The best shape of cluster for the Hubbard model on a two-dimensional net with triangles, 8-rings and four sites per cell at n = 1

Spin-½ electrons move on an infinite two-dimensional lattice with sites A, B, C and D in each cell. Each cell's bonds, with the far end's cell offset in brackets, are of three types:
  α: A–B, B–C, B–A(1,0), B–C(1,0)
  β: A–C
  γ: B–D, B–D(0,1)
Coordination numbers are 3 for A and C, 6 for B, and 2 for D.

  H = −Σ_bonds t T_ij + Σ_sites U d_i,

with T_ij = Σ_σ (c†_iσ c_jσ + h.c.), n_i = n_i↑ + n_i↓ and d_i = n_i↑ n_i↓. Here t = 1 and U = 10. There is n = 1 electron per site, and e is the ground-state energy per site.

Which of these clusters of six sites gives the highest lower bound on e? Sites are named by position, so B10 is site B of cell (1,0).
  (a) A00 B00 C00 B01 D01 D02
  (b) A00 B00 C00 A01 B01 D01
  (c) A00 B00 C00 B01 D01 A10
  (d) A00 B00 C00 D00 A10 B10
  (e) A00 B00 C00 D00 D01 A10
  (f) B00 B01 D01 A10 B10 C10
  (g) B00 D00 D01 A10 B10 C10
  (h) B00 D00 A10 B10 C10 D10
  (i) A00 B00 C00 D00 A10 C10

Bounds are rounded outwards (lower ones down, upper ones up). Gaps come from the printed numbers.

Averaging a ground state over the lattice's symmetries keeps its energy and gives equivalent terms equal means. The equivalent sites are A ~ C. So if a cluster operator h has the same total coefficient, for each type of term, as one cell of H − μ Σ n_i, then 4e − 4μ = ⟨h⟩, which is at least the lowest level λ of h over all sectors of particle number and Sᶻ. Each bound has its own best μ, and a cluster's means refer to a mixture of the lowest states of h with the right density. A cell has four α bonds, one β bond and two γ bonds, so with the sites numbered as listed, equal weights are:
cluster | bonds | shape | weight of a bond (α, β, γ) | of a site (A, B, D)
(a) | α 12 23, β 13, γ 25 45 46 | triangle, three dangling sites | 2, 1, 2/3 | 1, 1/2, 1/2
(b) | α 12 23 45, β 13, γ 26 56 | triangle, three dangling sites | 4/3, 1, 1 | 2/3, 1/2, 1
(c) | α 12 23 26, β 13, γ 25 45 | triangle, three dangling sites | 4/3, 1, 1 | 2/3, 1/2, 1
(d) | α 12 23 25 56, β 13, γ 24 | triangle, three dangling sites | 1, 1, 2 | 2/3, 1/2, 1
(e) | α 12 23 26, β 13, γ 24 25 | triangle, three dangling sites | 4/3, 1, 1 | 2/3, 1, 1/2
(f) | α 14 16 45 56, β 46, γ 13 23 | two triangles, two dangling sites | 1, 1, 1 | 1, 1/3, 1
(g) | α 14 16 45 56, β 46, γ 12 13 | two triangles, two dangling sites | 1, 1, 1 | 1, 1/2, 1/2
(h) | α 13 15 34 45, β 35, γ 12 46 | two triangles, two dangling sites | 1, 1, 1 | 1, 1/2, 1/2
(i) | α 12 23 25 26, β 13 56, γ 24 | two triangles, one dangling site | 1, 1/2, 2 | 1/2, 1, 1

Upper bounds come from trial states. Uncorrelated sites, filled at random so as to minimize just the on-site terms, have energy 0. A Hartree–Fock state (local spins up to 0.48, a net spin of 0.25 per site) gives e ≤ −0.2908. Separate strips holding 13/14 of the bonds, in matrix-product states of bond dimension 120, give e ≤ −0.3101. A gap is the distance from a lower bound to −0.3101, relative to the energy 0.3101 gained over the uncorrelated sites.

Each bound is at its best μ. N lists the particle numbers in one optimal mixture, with uncertified probabilities.
cluster | equal weights | optimized weights | gap | N | seconds
(a) | −0.7860 | −0.6506 | 110% | 5 (0.061), 6 (0.904), 7 (0.035) | 0.7
(b) | −0.7393 | −0.6468 | 109% | 5 (0.04), 6 (0.93), 7 (0.03) | 0.5
(c) | −0.7028 | −0.5375 | 73% | 5 (0.065), 6 (0.876), 7 (0.059) | 0.4
(d) | −0.8463 | −0.6111 | 97% | 5 (0.070), 6 (0.854), 7 (0.073), others (0.003) | 0.6
(e) | −0.5576 | −0.5143 | 66% | 6 | 0.3
(f) | −0.5738 | −0.5030 | 62% | 4 (0.02), 5 (0.02), 6 (0.92), 7 (0.04) | 0.4
(g) | −0.5410 | −0.4716 | 52% | 5 (0.04), 6 (0.93), 7 (0.03) | 0.3
(h) | −0.5708 | −0.5708 | 84% | 6 | 0.2
(i) | −0.5743 | −0.5743 | 85% | 5 (0.01), 6 (0.99) | 0.2

Cluster (g) is best either way. Reweighting helps (d) most, by 0.2352.

The weights of (a), at μ = 4.88, round to
  h = −4(T_12 + T_23)/2 − T_13 − 1.56 T_25 − 0.44 T_45 + 20(d_1 + d_3)/2 + 10.18 d_2 − 0.18 d_4 + 10 d_5 − 9.76(n_1 + n_3)/2 − 4.97 n_2 + 0.09 n_4 − 4.88 n_5.
With 0, 1, 2, … electrons the lowest levels are about 0.00, −8.59, −15.46, −20.00, −22.124, −22.124, −22.124, −22.124, −22.124, −18.95, −13.39, −7.11, 0.96. The proved minimum gives e ≥ [−22.1238 + 4.88 × 4]/4 ≥ −0.6510. A separate certificate, not shown, has less rounded coefficients, and its own minimum over all particle numbers gives −0.6506.

The weights of (f), at μ = 4.57, round to
  h = −2.73(T_14 + T_16)/2 − 1.27(T_45 + T_56)/2 − T_46 − 1.44 T_13 − 0.56 T_23 + 20(d_4 + d_6)/2 + 10.41 d_1 − 0.2 d_2 − 0.21 d_5 + 10 d_3 − 9.14(n_4 + n_6)/2 − 4.72 n_1 + 0.11 n_2 + 0.04 n_5 − 4.57 n_3.
The levels are about 0.00, −7.49, −13.62, −17.90, −20.290, −20.292, −20.292, −20.290, −20.18, −16.52, −10.74, −4.31, 3.44. The proved minimum gives e ≥ [−20.2920 + 4.57 × 4]/4 = −0.5030.

For (g), at μ = 4.44, h is the sum over rows of the coefficient times the average of the operators.
operators | equal share | mean at equal shares (uncertified) | optimized coefficient, rounded
T_ij on α bonds, total −4:
  T_14, T_16 | 1/2 | 0.42 | −2.75
  T_45, T_56 | 1/2 | 0.66 | −1.25
d_i on B, total 10:
  d_1 | 1/2 | 0.09 | 10.3
  d_5 | 1/2 | 0.04 | −0.3
n_i on B, total −4.44:
  n_1 | 1/2 | 1.00 | −4.52
  n_5 | 1/2 | 1.00 | 0.08
The terms that leave no choice add −T_46 − 2(T_12 + T_13)/2 + 20(d_4 + d_6)/2 + 10(d_2 + d_3)/2 − 8.88(n_4 + n_6)/2 − 4.44(n_2 + n_3)/2.
The levels are about 0.00, −7.20, −12.89, −15.75, −18.23, −19.644, −19.646, −19.646, −17.24, −14.39, −9.60, −3.04, 4.48. The proved minimum gives e ≥ [−19.6463 + 4.44 × 4]/4 ≥ −0.4716. Equal weights let ⟨T_45⟩ exceed ⟨T_14⟩ by 0.24, and the optimum brings both to about 0.57.

The gap 0.1615 of (g) splits among the terms of H by the difference of their uncertified means:
term | coefficient per site | mean in the bound | in the best trial state | part of the gap
T_ij on α bonds | −1 | 0.5694 | 0.1964 | 0.3730
T_ij on β bonds | −0.25 | 0.0546 | 0.7427 | −0.1720
T_ij on γ bonds | −0.5 | 0.5896 | 0.4427 | 0.0735
d_i on A and C | 5 | 0.0402 | 0.0227 | −0.0875
d_i on B | 2.5 | 0.0596 | 0.0469 | −0.0318
d_i on D | 2.5 | 0.0225 | 0.0251 | 0.0065
These approximate parts add up to 0.1617.

Two shapes can share H, each adding its own λ. Pairing (g) with (e) gives −0.4637, with (c) −0.4679, with (f) −0.4687, with (a) −0.4702, with (b) −0.4702 and with (i) −0.4710, and pairing it with (d) or (h) gains nothing at this precision.

Result: −0.4637 ≤ e ≤ −0.3101, a gap of 50%. The lower bound comes from pairing (g) with (e), by a separate certificate that is not shown. The best mean-field energy found, −0.2908, is too high by 0.0193 to 0.1729.

With U tripled, the optimized bounds become (a) −0.2414, (b) −0.2395, (c) −0.1908, (d) −0.2211, (e) −0.1824, (f) −0.1816, (g) −0.1692, (h) −0.2081 and (i) −0.2087, so the lead is unchanged.